Closed-form bounds for a C₂₀H₁₄ hydrocarbon with four hexagons in the Hubbard model

The molecule is C₂₀H₁₄, with the SMILES C=C1C=C2C=CC=CC2=C2C(=C)C=C3C=CC=CC3=C12. Its 20 carbons, numbered in that order, have one π orbital each, and the 23 bonds are 1–2–…–12, 13–14–…–20, 2–20, 4–9, 10–20, 11–13 and 14–19. The Hamiltonian is H = −t Σ hᵢⱼ + U Σ nᵢ↑nᵢ↓, where hᵢⱼ = Σσ (c†ᵢσ cⱼσ + h.c.) hops along a bond. Here t = 1 and U = 2, so energies are in units of t.

We bracket E₀, the lowest energy of this finite lattice model with 20 π electrons, from the bond graph and its spectrum. Working figures are rounded, while bounds come from interval arithmetic.

Bounds are rounded outwards (lower ones down, upper ones up), and working figures to the nearest. Gaps and percentages come from the printed bounds.

The graph is bipartite, with the 10 atoms 1, 3, 5, 7, 9, 11, 14, 16, 18 and 20 on one sublattice and 10 on the other, so by Lieb's theorem the ground state has spin 0. Its adjacency matrix A has no zero eigenvalues, and the eigenvalues are ±x, where y = x² solves y¹⁰ − 23y⁹ + 219y⁸ − … + 1 = 0. So x = 2.54900, 2.16955, 1.76700, 1.75785, 1.30463, 1.23222, 1 (twice), 0.59939 and 0.06042. Dropping the repulsion gives E₀ ≥ −2Σx ≥ −26.881.

At half filling the repulsion equals Σ(nᵢ − 1)². Give each atom all of its repulsion and half of each hop. Its d neighbours act as one orbital with hopping √d/2, so that star's lowest energy is 0.5 − √(0.25 + d). With two of degree 1, 10 of degree 2 and eight of degree 3, E₀ ≥ −2×0.6181 − 10×1.0000 − 8×1.3028 = −21.6586.

Langer and Mattis's bound splits H − 10 by spin, into two copies of Tσ + 0.5Σsᵢ(nᵢσ − ½), where Tσ is one spin's hopping and sᵢ = 2nᵢ,−σ − 1 = ±1 is conserved. With s the diagonal matrix of those signs, each is at least −½tr√(A² + 0.25 − 0.5(As + sA)). Changing sign on one sublattice reverses only the last term, so by concavity it can be dropped:
E₀ ≥ 10 − tr√(A² + 0.25) ≈ 10 − 2(2.5976 + 2.2264 + 1.8364 + 1.8276 + 1.3972 + 1.3298 + 2×1.1180 + 0.7806 + 0.5036) = −19.4704, and the certified bound is E₀ ≥ −19.471.

Counting closed walks avoids the eigenvalues. From tr A² = 46, Jensen's inequality gives E₀ ≥ 10 − 20√(23/10 + 0.25) ≥ −21.938. The graph has 23 bonds, 34 two-bond paths, 50 three-bond paths, eight three-armed stars and four 6-cycles, so tr A⁴ = 2×23 + 4×34 = 182 and tr A⁶ = 2×23 + 12×34 + 6×50 + 12×8 + 12×4 = 898. The Gauss rule with these moments of y = x² has nodes at the roots of 127y² − 799y + 682, 1.01843 and 5.27291, with weights 13.97543 and 6.02457. It can only overestimate √(y + 0.25), whose fourth derivative is negative, so E₀ ≥ −19.899, which recovers 83% of the 2.467 that Jensen lost.

For upper bounds, let the two spins fill the negative levels of −A with opposite staggered potentials ±Δ. At Δ = 0.3, with ω = √(x² + Δ²), each eigenvalue ±x contributes −x²/ω to the hopping energy and Δ/ω to the total staggered moment.

x | eigenvalues | ω | x²/ω | Δ/ω
2.54900 | 2 | 2.5666 | 2.5315 | 0.1169
2.16955 | 2 | 2.1902 | 2.1491 | 0.1370
1.76700 | 2 | 1.7923 | 1.7421 | 0.1674
1.75785 | 2 | 1.7833 | 1.7328 | 0.1682
1.30463 | 2 | 1.3387 | 1.2714 | 0.2241
1.23222 | 2 | 1.2682 | 1.1973 | 0.2366
1.00000 | 4 | 1.0440 | 0.9579 | 0.2874
0.59939 | 2 | 0.6703 | 0.5360 | 0.4476
0.06042 | 2 | 0.3060 | 0.0119 | 0.9804

The hopping energy is −26.1758, and the moment per atom is m = 0.30530. Each atom's double occupancy is (1 − mᵢ²)/4, and uneven moments only lower the total, so this spin-density wave's repulsion is at most 10(1 − m²) ≈ 9.0679, and E₀ ≤ −17.107. A self-consistent unrestricted determinant reaches −17.297, with |n↑ − n↓| = 0.72 (1, 12), 0.42 (3, 13), 0.22 (2, 11), 0.21 (10, 20), 0.20 (5, 15), 0.18 (7, 17), 0.17 (8, 18), 0.16 (9, 19), 0.15 (6, 16) and 0.14 (4, 14) on the atoms in brackets.

The free determinant Φ can also be mixed with Σ(nᵢ↑ − ½)(nᵢ↓ − ½)Φ. Φ's bond orders pᵢⱼ = (sign A)ᵢⱼ are 0.700 (1–2), 0.535 (2–3), 0.422 (2–20), 0.614 (3–4), 0.529 (4–5), 0.486 (4–9), 0.734 (5–6), 0.592 (6–7), 0.717 (7–8), 0.569 (8–9), 0.524 (9–10) and 0.594 (10–20) up to symmetry. Before rounding, they have Σp⁴ = 3.272 over all pairs and Σp³ = 4.942 over bonds. By Wick's theorem the new state has norm² v = (20 + 2×3.272)/16 = 1.659, and lies (26.880 + 2×4.942)/(4v) = 5.540 above Φ. This two-state mixture has about −16.880 + 2.770 − √(2.770² + 4v), and gives E₀ ≤ −17.892.

With the two-state mixture, −19.471 ≤ E₀ ≤ −17.892, a gap of 8.8% of that state's binding energy from separate atoms. Redoing the closed-form constructions at other U, with Δ retuned (to 0, the free determinant, for U ≤ 0.5), gives:

U | E₀ ≥ | ≤ spin-density wave | ≤ two-state mixture | gap to the best of these
0.5 | −24.650 | −24.380 | −24.453 | 0.81%
1 | −22.719 | −21.884 | −22.164 | 2.5%
4 | −14.814 | −10.500 | −9.959 | 41%
8 | −9.641 | −5.608 | 5.220 | 72%
16 | −5.440 | −2.856 | 35.097 | 90%